Quantum Max Cut on a graph with 8 vertices and 13 edges

On 8 qubits, hᵢⱼ = (1 − SWAPᵢⱼ)/2 projects on a singlet. Bound the top eigenvalue λ of Σ hᵢⱼ over the 13 edges 1–2, 1–4, 1–6, 2–3, 2–8, 3–4, 3–7, 4–5, 4–6, 5–6, 5–8, 6–7, 7–8.

Bounds are rounded outwards (lower ones down, upper ones up). Percentages come from the printed bounds, and the share of λ that the matching achieves is rounded down.

Any state's score bounds λ from below. A maximum cut, {1,3,6,8} | {2,4,5,7}, misses 1–6, 4–5, and scores 11/2 as a product state. Singlets on the matching 1–6, 2–8, 3–7, 4–5 leave 1/4 on the other edges, and score 4 + 9/4 = 6.25.

From above, a star of d edges has Σh ≤ (d+1)/2, so the positive parts of 2⟨h⟩ − 1 form a fractional matching. Its dual, yᵢ + yⱼ ≥ 1 with y = 1/2 on every vertex, gives λ ≤ (13 + 4)/2 = 8.5.

Squares of Hermitian operators are nonnegative, and expand by h² = h and {hᵢⱼ, hᵢₖ} = (hᵢⱼ + hᵢₖ − hⱼₖ)/2. Images are under (1 5)(2 8)(3 7)(4 6).
  (2 − (h₁₂ + h₁₄ + h₁₆))² = 4 − 2(h₁₂ + h₁₄ + h₁₆) − 0.5(h₂₄ + h₂₆ + h₄₆), weight 126, 2 images
  (9 − 5h₁₂ − 4(h₂₃ + h₂₈))² = 81 − 45h₁₂ − 38(h₂₃ + h₂₈) − 10(h₁₃ + h₁₈) − 8h₃₈, weight 8, 2 images
  (2 − (h₂₃ + h₃₄ + h₃₇))² = 4 − 2(h₂₃ + h₃₄ + h₃₇) − 0.5(h₂₄ + h₂₇ + h₄₇), weight 153, 2 images
  (9 − 4(h₁₄ + h₃₄ + h₄₅) − 3h₄₆)² = 81 − 34(h₁₄ + h₃₄ + h₄₅) − 27h₄₆ − 8(h₁₃ + h₁₅ + h₃₅) − 6(h₁₆ + h₃₆ + h₅₆), weight 9, 2 images
The weighted sum is ≥ 0, with constant 2×126×4 + 2×8×81 + 2×153×4 + 2×9×81 = 4986. Dropping non-edges, each coefficient of −h should reach 612:
  1–2, 5–8: 126×2 + 8×45 = 612
  1–4, 5–6: 126×2 + 9×34 + 9×6 = 612
  1–6, 4–5: 126×2 + 9×6 + 9×34 = 612
  2–3, 7–8: 8×38 + 153×2 = 610, short by 2 each
  2–8: 2×8×38 = 608, short by 4
  3–4, 6–7: 153×2 + 9×34 = 612
  3–7: 2×153×2 = 612
  4–6: 2×126×0.5 + 2×9×27 = 612
Since h ≤ 1, λ ≤ (4986 + 8)/612 < 8.1602.

Diagonalization certifies 7.53206 ≤ λ ≤ 7.53207. Measured from the lower end, the stars are 13% off and these squares 8.3%. At level k of a hierarchy, a semidefinite program finds the best sum of squares of degree-k polynomials in Paulis or swaps:
  Pauli level 1 (16 moments): λ ≤ 10.2832, 37% off
  swap level 1 (130 moments): λ ≤ 7.5984, 0.88% off
  Pauli level 2 (130 moments): λ ≤ 7.5430, 0.15% off
  swap level 1 plus products of two edges (353 moments, 0.3 s): λ ≤ 7.53207, <0.001% off

Uncertified ⟨h⟩ at swap level 1 (in brackets, the top eigenstate), for one edge of each symmetry class: 0.67 (0.66) on 1–2, 0.73 (0.79) on 1–4, 0.35 (0.30) on 1–6, 0.69 (0.72) on 2–3, 0.52 (0.49) on 2–8, 0.66 (0.64) on 3–4, 0.57 (0.54) on 3–7, 0.31 (0.27) on 4–6. The relaxation puts 7.509 on the 21 pairs within {1,2,3,4,6,7,8}, where a total spin ≥ 1/2 allows (7 − 1)(7 + 3)/8 = 7.5. That constraint with its symmetry images gives 7.5978, closing 1% of the gap.

Total spin 4 scores 0. For each lower total spin S, the top eigenvalue, and its bound from swap level 1 with ⟨hS²⟩ = S(S+1)⟨h⟩ imposed:
  S = 3, irrep [7,1], dimension 8 − 1 = 7: x/2 ≈ 2.924, where x⁴ − 16x³ + 92x² − 224x + 194 = 0; bound 2.947
  S = 2, irrep [6,2], dimension 28 − 8 = 20: 5.272; bound 5.372
  S = 1, irrep [5,3], dimension 56 − 28 = 28: 6.753; bound 6.919
  S = 0, irrep [4,4], dimension 70 − 56 = 14: 7.532; bound 7.588
Only S = 0 has a bound reaching λ.

By the printed squares alone, the matching achieves 6.25/8.1602 ≥ 76.5% of λ.